The lowest ¹P° level of Ti¹⁸⁺, by a homotopy in the repulsion

Ti¹⁸⁺ has four electrons around a clamped point nucleus of charge Z = 22. In the continuum, H = Σᵢ(pᵢ²/2 − 22/rᵢ) + Σᵢ<ⱼ 1/rᵢⱼ hartree. The sector ¹P° has spin 0, L = 1 and odd parity, with multiplets at E₁ ≤ E₂ ≤ …. Enclose E₁, starting from the fact that E₈ and the levels below it are at least what they would be without repulsion.

Bounds on energies are rounded outwards (lower ones down, upper ones up), with the limit on Z rounded down. Gaps and distances come from the printed numbers.

In lengths 1/Z, H/Z² = H₀ + λV, where H₀ is hydrogenic, V is the repulsion and λ = 1/Z. As V ≥ 0, each level eₖ(λ) rises with λ, so a lower bound proved at one λ holds at all larger ones. Near λ = 0:
k | configuration | eₖ(0) | slope
1 | 1s²2s2p | −5/4 ≥ −1.25000 | 1.6827
2 | 87.6% 1s²2s3p, 11.3% 1s²2p3s and 1.1% 1s²2p3d | −85/72 ≥ −1.18056 | 1.3204
3 | 88.5% 1s²2p3s, 11.5% 1s²2s3p and traces of others | −85/72 ≥ −1.18056 | 1.3837
4 | 98.9% 1s²2p3d, 0.9% 1s²2s3p and 0.2% 1s²2p3s | −85/72 ≥ −1.18056 | 1.4385
5 | 98.0% 1s²2s4p, 1.6% 1s²2p4s and 0.4% 1s²2p4d | −37/32 ≥ −1.15625 | 1.1977
6 | 98.1% 1s²2p4s, 1.6% 1s²2s4p and 0.3% 1s²2p4d | −37/32 ≥ −1.15625 | 1.2608
7 | 99.4% 1s²2p4d, 0.3% 1s²2p4s and 0.3% 1s²2s4p | −37/32 ≥ −1.15625 | 1.2843
8 | 99.5% 1s²2s5p, 0.4% 1s²2p5s and 0.1% 1s²2p5d | −229/200 ≥ −1.14500 | 1.1367

Temple's inequality needs a lower bound on e₂ above the trial energy. To first order, e₁ passes e₂(0) at Z = 1.6827/0.06944 = 24.2. So we start higher, from ρ = e₈(0), and raise λ, if there's room, until the level beneath has nearly reached ρ. The Lehmann–Goerisch method, in ball arithmetic, then bounds all levels under ρ from below, and the best bound so far on the top one is the next ρ. The trial functions are sums of Gaussians exp(−Σ aᵢⱼ rᵢ·rⱼ) times one component of a vector u, with u linear in the rᵢ, projected on ¹P°.

1. λ = 0.0001, with ρ = −1.14500 ≤ e₈. First order would put e₇ at −1.1561. With 480 Gaussians (850 s) the Ritz values are −1.24981, −1.18040, −1.18039, −1.18037, −1.15610, −1.15610 and −1.15606, and the lower bounds −1.25013, −1.18307, −1.18167, −1.18138, −1.16702, −1.16071 and −1.16060. That doesn't improve on e₇ ≥ −1.15625.
2. λ = 0.0001, with ρ = −1.15625 ≤ e₇. First order would put e₆ at −1.1561. With 440 Gaussians (640 s) the Ritz values are −1.24982, −1.18041, −1.18040, −1.18038, −1.15611 and −1.15611. The last isn't below ρ, so the step fails, and we keep e₆ ≥ −1.15625.
3. λ = 0.0001, with ρ = −1.15625 ≤ e₆. First order would put e₅ at −1.1561. With 400 Gaussians (530 s) the Ritz values are −1.24982, −1.18041, −1.18040, −1.18038 and −1.15611. The last isn't below ρ, so the step fails, and we keep e₅ ≥ −1.15625.
4. λ = 0.0117, with ρ = −1.15625 ≤ e₅. First order would put e₄ at −1.1637. With 360 Gaussians (440 s) the Ritz values are −1.23045, −1.16520, −1.16447 and −1.16384, and the lower bounds −1.23068, −1.17240, −1.16808 and −1.16736. The top Ritz value is 0.00759 below ρ, and the new bound on e₄ is 0.00352 below that.
5. λ = 0.0117, with ρ = −1.16736 ≤ e₄. First order would put e₃ at −1.1644. With 320 Gaussians (340 s) the Ritz values are −1.23046, −1.16520 and −1.16448. The last isn't below ρ, so the step fails, and we keep e₃ ≥ −1.16808.
6. λ = 0.0117, with ρ = −1.16808 ≤ e₃. First order would put e₂ at −1.1651. With 280 Gaussians (270 s) the Ritz values are −1.23046 and −1.16520. The last isn't below ρ, so the step fails, and we keep e₂ ≥ −1.17240.

So E₂ ≥ −1.17240Z² for every Z ≤ 85.4. The chain has kept 23% of the distance from e₂(0) to e₈(0). With this ρ, one vector of 240 Gaussians, reoptimized for each Z, gives the following, where gaps are relative to the upper bound's rise above e₁(0).
Z | e₁ ≤ | distance below ρ | e₁ ≥ | gap
21 (Sc¹⁷⁺) | −1.172441 | 0.000041 | −1.200320 | 36%
22 (Ti¹⁸⁺) | −1.175854 | 0.003454 | −1.176217 | 0.49%
23 (V¹⁹⁺) | −1.178979 | 0.006579 | −1.179158 | 0.25%
25 (Mn²¹⁺) | −1.184502 | 0.012102 | −1.184592 | 0.14%

For Z = 22, multiplying by 484 gives −569.290 ≤ E₁ ≤ −569.113 and E₂ − E₁ ≥ 1.6. The bare e₂(0) would have been 0.0047 too low. No such chain can start above H₀'s continuum, which is no higher than −9/8 in this sector. To first order e₁ gets there at Z = 13.